Choosing N-representability conditions beyond P, Q and G: 6 electrons in 5 orbitals of [Cl···H···OOH]⁻ with H1 1.51 Å from Cl and 1.19 Å from O3

The reacting complex [Cl···H···OOH]⁻, with H1 1.51 Å from Cl and 1.19 Å from O3, in a straight line. Bond lengths in Å: O3–O4 1.42. We keep 6 electrons in 5 localized RHF/6-31G* orbitals, and freeze the other 30. Filled in the mean field: 1 = σ(H1–O3), 2 = σ(O3–O4), 3 = sp(O3). Empty: 4 = σ*(O3–O4), 5 = σ*(Cl–H1–O3).

H = Σ h_pq E_pq + ½ Σ (pq|rs)(E_pq E_rs − δ_qr E_ps), where E_pq = a_p†a_q + b_p†b_q, and a and b annihilate up and down electrons. Our bounds are for this finite model, defined by these rounded integrals, with h_pq = h_qp, (pq|rs) = (qp|rs) = (rs|pq) and all others zero. Repulsion integrals under 15 were replaced by their mean field. All energies are in millihartree.
h11 = −3613, h22 = −3408, h33 = −3721, h44 = −2814, h55 = −1836, h12 = −245, h13 = −327, h14 = −63, h15 = −617, h23 = −250, h24 = −585, h25 = 35, h34 = −60, h35 = 14, h45 = 26
(11|11) = 846, (11|22) = 514, (11|33) = 594, (11|44) = 564, (11|55) = 601, (22|22) = 757, (22|33) = 525, (22|44) = 703, (22|55) = 364, (33|33) = 894, (33|44) = 598, (33|55) = 417, (44|44) = 718, (44|55) = 391, (55|55) = 624
(12|12) = 28, (13|13) = 30, (14|14) = 38, (15|15) = 139, (23|23) = 35, (24|24) = 218, (34|34) = 64, (35|35) = 24
(11|12) = 22, (11|13) = 46, (11|14) = 15, (11|15) = 128, (11|24) = 161, (11|34) = −22, (11|35) = 37, (22|12) = 41, (22|14) = 41, (22|15) = 101, (22|23) = 41, (22|24) = −30, (22|34) = 70, (22|35) = −15, (33|14) = −29, (33|15) = 154, (33|24) = 183, (33|25) = −26, (33|34) = −15, (33|35) = −40, (33|45) = −38, (44|12) = 28, (44|14) = 27, (44|15) = 128, (44|23) = 27, (44|24) = 24, (44|34) = 47, (55|15) = −33, (55|24) = 90, (55|25) = 17, (55|35) = 40
(12|14) = 30, (12|34) = 15, (12|45) = 15, (13|15) = 18, (13|23) = −17, (13|34) = −25, (13|35) = 21, (14|34) = 22, (14|45) = 19, (15|24) = 62, (23|24) = 21, (23|34) = 43, (23|35) = −16, (34|35) = −20

How cheaply can we bound the energy E of the lowest singlet to within 0.2? The variational 2-RDM (two-electron reduced density matrix) lower bound, or bootstrap, is a semidefinite program. Its unknowns are the one- and two-body moments (expectation values), and it minimizes ⟨H⟩ under conditions that the true state meets. The moments that it finds, the minimizer, need not be those of any state. They can be taken real, and averaged over spin rotations. We start with the sum rules ⟨N⟩ = 6, ⟨E_pq N⟩ = 6⟨E_pq⟩ and ⟨S²⟩ = 0, and with ⟨O†O⟩ ≥ 0 for every O that removes two electrons (the P condition), adds two (Q) or moves one (G). At each step we try further conditions, going on to larger ones, up to a limit, if none gains much. We shortlist them by their results, and from that list keep the cheapest that meets the target, or else the cheapest that gains at least nine tenths as much as the best.

For orbital 1, say, α1 = a1†a1, β1 = b1†b1, α1′ = 1 − α1, n1 = E11, m1 = 2 − n1, S1 is its spin, and z1 and s1 project on zero and single occupation. A configuration lists the number of electrons in each orbital. The upper bound comes from a trial state, here the lowest singlet eigenvector, at −12691.532. Its main configurations, with their weights rounded down, are 22200 96.9%, 20220 1.8%, 02202 0.48%, 11211 0.27%, 22020 0.10%, 21120 0.07%. Numbers are computed in floating point unless they are called proved. Proved bounds are rounded outwards. Unproved energies and gains can be off by 1 in their last digit, as we round them so that they add up. Working uses the printed numbers, an expectation value given without working uses the unrounded moments, and a 0 may be a small number rounded.

Step 1. P, Q and G give −12693.291, which leaves a gap of 1.759. We show a few of the moments, rounded, in units of 10⁻⁴. We mostly pick ones that differ a lot from the trial state's, or that a test below depends on.
moment | meaning | trial state | minimizer
z1 | σ(H1–O3) empty | 54 | 65
m1n4 | holes in σ(H1–O3) times electrons in σ*(O3–O4) | 54 | 173
m1n5 | holes in σ(H1–O3) times electrons in σ*(Cl–H1–O3) | 243 | 284
n4n5 | electrons in σ*(O3–O4) times electrons in σ*(Cl–H1–O3) | 39 | 177
S1·S4 | spin correlation of σ(H1–O3) and σ*(O3–O4) | 1 | 12
E51² | a pair from σ(H1–O3) to σ*(Cl–H1–O3) | −1411 | −1493
E51E42 | electrons from σ(H1–O3) to σ*(Cl–H1–O3) and from σ(O3–O4) to σ*(O3–O4) | −1041 | −1108
Against the trial state, the minimizer changes the terms of H that move no electrons by +3.16. Among the others, it saves most on moving a pair from σ(H1–O3) to σ*(Cl–H1–O3) (−1.14), then two electrons from σ(H1–O3) and σ(O3–O4) to σ*(O3–O4) and σ*(Cl–H1–O3) (−0.82), then a pair from σ(H1–O3) to σ*(O3–O4) (−0.72).
With K = n4 + n5 electrons excited, ⟨K(K − 1)⟩/⟨K⟩ would be 1 for double excitations alone. It is 1.01 in the trial state and 1.43 in the minimizer, whose excitations come in larger bunches.

To find the numbered tests, we scan thousands of simple inequalities at the minimizer, and pick a few that it breaks, favouring short ones with a large estimated gain.

Erdahl's T1 condition is ⟨O†O + OO†⟩ ≥ 0 for any sum O of products of three annihilators. The three-body terms cancel.
(1) This tests the amplitude for moving a pair from σ(O3–O4) to σ*(O3–O4) with the T1 operators u = a1a5b5, v = a1a4b4 and w = a1a2b2, writing (u,v) for ⟨u†v + vu†⟩.
(u,u) = ⟨α1α5β5 + α1′α5′β5′⟩ = ⟨α1′ − α1′α5 − α1′β5 + α5β5⟩ = 80 − 79 − 63 + 63 = 1
(v,v) = ⟨α1α4β4 + α1′α4′β4′⟩ = ⟨α1′ − α1′α4 − α1′β4 + α4β4⟩ = 80 − 39 − 47 + 222 = 216
(w,w) = ⟨α1α2β2 + α1′α2′β2′⟩ = ⟨1 − α1′ − α2′ − β2′ + α1′α2′ + α1′β2′ + α2′β2′⟩ = 10000 − 80 − 217 − 217 + 30 + 37 + 195 = 9748
(u,v) = ⟨a5†b5†b4a4⟩ = 13
(u,w) = ⟨a5†b5†b2a2⟩ = 65
(v,w) = ⟨a4†b4†b2a2⟩ = −1375
For O = 11u − 7v − w, (O,O) = 121(1) + 49(216) + 9748 − 154(13) − 22(65) + 14(−1375) = −2229, which is impossible. The trial state gives 2155.

(2) W = 5 S1·S5 − 3 S1·S4 vanishes unless σ(H1–O3) has an unpaired electron. If only orbital 5 has one too, W ≥ −15/4, and if only 4 has, W ≥ −¾. If both have, W is ½ in the quartet and −4 or 3 in the doublets. So W ≥ −4 s1.
⟨4 s1 + 5 S1·S5 − 3 S1·S4⟩ = 4(31) + 5(−24) − 3(12) = −32, which is impossible. The trial state gives 32.

T2 is like T1, but for products of a creator followed by two annihilators.
(3) This tests the amplitude for moving two electrons from σ(H1–O3) and σ*(O3–O4) to σ(O3–O4) and σ*(Cl–H1–O3) with the T2 operators u = b1†a1b4, v = b1†a1b2 and w = b1†b2a5.
(u,u) = ⟨α1β1′β4 + α1′β1β4′⟩ = ⟨α1′ − α1′β1′ − α1′β4 + β1′β4⟩ = 80 − 65 − 47 + 39 = 7
(v,v) = ⟨α1β1′β2 + α1′β1β2′⟩ = ⟨β1′ − α1′β1′ + α1′β2′ − β1′β2′⟩ = 80 − 65 + 37 − 30 = 22
(w,w) = ⟨β1′β2α5 + β1β2′α5′⟩ = ⟨β2′ − β1′β2′ + β1′α5 − β2′α5⟩ = 217 − 30 + 63 − 38 = 212
(u,v) = ⟨−b4†b2α1′ + b4†b2β1′⟩ = −11 + 7 = −4
(u,w) = ⟨−a5†b2†b4a1⟩ = −54
(v,w) = ⟨−a5†a1β1′ + a5†a1β2′⟩ = −16 + (−11) = −27
For O = 7u + 3v + 2w, (O,O) = 49(7) + 9(22) + 4(212) + 42(−4) + 28(−54) + 12(−27) = −615, which is impossible. The trial state gives 419. Mixing in 615/1034 ≈ 59% of the trial state would repair it, so alone it can close at most that much of the gap.

T2′ extends T2 by letting each of its two squares add its own single annihilators, on any of the same orbitals, to O. Braces limit O to some orbitals. Three sets in braces give the orbitals for each of O's three factors. We can ask that a few orbitals have a positive reduced density matrix, with only the electron numbers and spins that the other orbitals can complete. Its higher moments are new unknowns, shared with any other condition on those orbitals.
A condition's cost is its number of Lagrange multipliers: one for an equation or inequality, and r(r + 1)/2 for each spin block with r rows, which makes 1000 for P, Q and G. Its least eigenvalue is that of its matrix at the current minimizer, in the moments' units, with a row for each distinct product of operators. Its gain is the rise in the bound when we add it and solve again. A density matrix has a row for each allowed state. Higher moments are chosen to make the least eigenvalue as large as possible, even where kept conditions share them.
To search for good orbitals for a type of condition, we estimate the gains of many choices, solve with up to three of the most promising, and list the best. Other candidates may just take the orbitals of a numbered test. In all we solve with 18 conditions, and list 10.
condition | cost | least eigenvalue | gain
(3) alone | 1 | – | 0.100
T1 on {1,3,5} | 37 | −3.3 | 0.084
T2 on {1,3}†{5}{1,2} | 46 | −2.6 | 0.073
T1 on {1}{2,4,5}{2,4,5} | 51 | −14 | 0.211
(2) for every choice of orbitals | 60 | – | 0.025
density matrix of {1,4,5} | 91 | −3.0 | 0.583
(1) for every choice of orbitals | 120 | – | 0.097
(3) for every choice of orbitals | 120 | – | 0.118
density matrices of all pairs | 150 | −2.3 | 0.012
T2′ on {1}†{1,5}{2,4,5} | 205 | −17 | 0.218
We keep the density matrix of {1,4,5}, and the gap falls to 1.176.

Step 2. The unit is now 10⁻⁵.
moment | meaning | trial state | minimizer
z3 | sp(O3) empty | 135 | 156
m1n4 | holes in σ(H1–O3) times electrons in σ*(O3–O4) | 538 | 971
m1n5 | holes in σ(H1–O3) times electrons in σ*(Cl–H1–O3) | 2435 | 2705
n4n5 | electrons in σ*(O3–O4) times electrons in σ*(Cl–H1–O3) | 391 | 931
E51E42 | electrons from σ(H1–O3) to σ*(Cl–H1–O3) and from σ(O3–O4) to σ*(O3–O4) | −10412 | −11183

(4) This tests the amplitude for moving an electron from σ(H1–O3) to sp(O3) with the T1 operators u = a1b3a5, v = a1b1a5 and w = a1a5b5.
(u,u) = ⟨α1β3α5 + α1′β3′α5′⟩ = ⟨α5 + α1′β3′ − α1′α5 − β3′α5⟩ = 820 + 59 − 764 − 95 = 20
(v,v) = ⟨α1β1α5 + α1′β1′α5′⟩ = ⟨α5 + α1′β1′ − α1′α5 − β1′α5⟩ = 820 + 595 − 764 − 588 = 63
(w,w) = ⟨α1α5β5 + α1′α5′β5′⟩ = ⟨α1′ − α1′α5 − α1′β5 + α5β5⟩ = 798 − 764 − 588 + 611 = 57
(u,v) = ⟨−b3†b1α1′ + b3†b1α5⟩ = −64 + 102 = 38
(u,w) = ⟨b5†b3α1′ − b5†b3α5⟩ = −22 − (−46) = 24
(v,w) = ⟨b5†b1α1′ − b5†b1α5⟩ = 170 − 190 = −20
For O = 3u − 2v − w, (O,O) = 9(20) + 4(63) + 57 − 12(38) − 6(24) + 4(−20) = −191, which is impossible. The trial state gives 189.

(5) This tests the amplitude for moving an electron from σ(H1–O3) to sp(O3) with the T2 operators u = b3†a2a3, v = b1†a2a3 and w = b2†a1a3.
(u,u) = ⟨α2α3β3′ + α2′α3′β3⟩ = ⟨β3′ + α2′α3′ − α2′β3′ − α3′β3′⟩ = 244 + 7 − 60 − 156 = 35
(v,v) = ⟨β1′α2α3 + β1α2′α3′⟩ = ⟨β1′ − β1′α2′ − β1′α3′ + α2′α3′⟩ = 798 − 168 − 59 + 7 = 578
(w,w) = ⟨α1β2′α3 + α1′β2α3′⟩ = ⟨β2′ − α1′β2′ + α1′α3′ − β2′α3′⟩ = 2168 − 168 + 50 − 60 = 1990
(u,v) = ⟨−b3†b1 + b3†b1α2′ + b3†b1α3′⟩ = −119 + 3 + (−4) = −120
(u,w) = ⟨−a1†b3†b2a2⟩ = −161
(v,w) = ⟨−a2†b2†b1a1⟩ = −202
For O = 9u + 2v + w, (O,O) = 81(35) + 4(578) + 1990 + 36(−120) + 18(−161) + 4(−202) = −889, which is impossible. The trial state gives 838. So alone it can close at most 889/1727 ≈ 51% of the gap.

Doublet or quartet limits O to that spin.
We solve with 24 conditions, and list 12. From a long list like this one we also drop some at random, but never the best of all.
condition | cost | least eigenvalue | gain
(5) alone | 1 | – | 0.012
(5) with any coefficients | 6 | −11 | 0.013
T1 on {1,3,5} | 37 | −25 | 0.019
(4) for every choice of orbitals | 60 | – | 0.010
density matrix of {1,3,5} | 91 | −2.9 | 0.084
density matrix of {1,2,3} | 91 | −6.7 | 0.121
T2′ on {2}†{1,5}{2,4,5} | 205 | −30 | 0.026
T2′ on {1}†{1,5}{2,4,5} | 205 | −26 | 0.020
T1 on {1,2,4,5} | 220 | −81 | 0.136
quartet T2 on {1,2,3,4,5}†{1,4,5}{2,4,5} | 465 | −140 | 0.637
T1 on {1,5}{1,3,4,5}{2,3,4,5} | 510 | −109 | 0.332
T2′ on {2,4}†{1,5}{1,2,4} | 520 | −92 | 0.142
The last addition has cut the gain of T2′ on {1}†{1,5}{2,4,5} from 0.218 to 0.020. We keep quartet T2 on {1,2,3,4,5}†{1,4,5}{2,4,5}, and the gap falls to 0.539.

Step 3. The unit is now 10⁻⁴.
moment | meaning | trial state | minimizer
n5 | electrons in σ*(Cl–H1–O3) | 148 | 159
m3n5 | holes in sp(O3) times electrons in σ*(Cl–H1–O3) | 17 | 32
n4n5 | electrons in σ*(O3–O4) times electrons in σ*(Cl–H1–O3) | 39 | 60
E31 | an electron from σ(H1–O3) to sp(O3) | 15 | 23
E51E42 | electrons from σ(H1–O3) to σ*(Cl–H1–O3) and from σ(O3–O4) to σ*(O3–O4) | −1041 | −1075

We solve with 12 conditions, and list 5.
condition | cost | least eigenvalue | gain
T2′ on {1,2} | 81 | 13 | 0.000
density matrices of all pairs | 150 | 0.03 | 0.000
T1 on {1,2,3,4} | 220 | −2.0 | 0.044
T2 on {1,2,3}†{1,3}{4,5} | 378 | −0.70 | 0.019
density matrix of {1,2,3,4} | 475 | −0.37 | 0.270
We keep the density matrix of {1,2,3,4}, and the gap falls to 0.269.

Step 4.
moment | meaning | trial state | minimizer
m3 | holes in sp(O3) | 40 | 43
n4 | electrons in σ*(O3–O4) | 462 | 468
n5 | electrons in σ*(Cl–H1–O3) | 148 | 152
E42² | a pair from σ(O3–O4) to σ*(O3–O4) | −2723 | −2733
E51E42 | electrons from σ(H1–O3) to σ*(Cl–H1–O3) and from σ(O3–O4) to σ*(O3–O4) | −1041 | −1084
Against the trial state, the minimizer changes the terms of H that move no electrons by +0.848. Among the others, it saves most on moving two electrons from σ(H1–O3) and σ(O3–O4) to σ*(O3–O4) and σ*(Cl–H1–O3) (−0.534), then a pair from σ(O3–O4) to σ*(O3–O4) (−0.209).

We solve with 9 conditions, and list 4.
condition | cost | least eigenvalue | gain
T2′ on {1,2} | 81 | 13 | 0.000
density matrices of all pairs | 150 | 0.02 | 0.000
T1 on {1,2,3,4} | 220 | 0.32 | 0.000
density matrix of {1,2,4,5} | 475 | −0.14 | 0.215
We keep the density matrix of {1,2,4,5}, and the gap falls to 0.054.

These four additions cost 1506, and meet the target. Leaving out each addition in turn would lose 0.000, 0.002, 0.258 and 0.215. So quartet T2 on {1,2,3,4,5}†{1,4,5}{2,4,5}, the costliest that the target can spare, could now be dropped, which would save 465 and leave a gap of 0.056. For comparison, P, Q and G would leave 0.381 with all of T1 at a cost of 875, or 0.012 with all of T2′ at a cost of 10455.

For the conditions that we kept, the Lagrange multipliers write H as a constant plus terms with nonnegative expectation values (a sum-of-squares certificate, too long to print). Rounding them and the trial state, checking in exact arithmetic and rounding the result outwards proves −12691.586 ≤ E ≤ −12691.531.
Evaluating the certificate in the trial state shows where the remaining gap is, rounded so as to add up: 0.002 in P, 0.008 in Q, 0.026 in G, 0.004 in quartet T2 on {1,2,3,4,5}†{1,4,5}{2,4,5}, 0.005 in the density matrix of {1,2,3,4} and 0.009 in the density matrix of {1,2,4,5}. The other condition has under 0.001.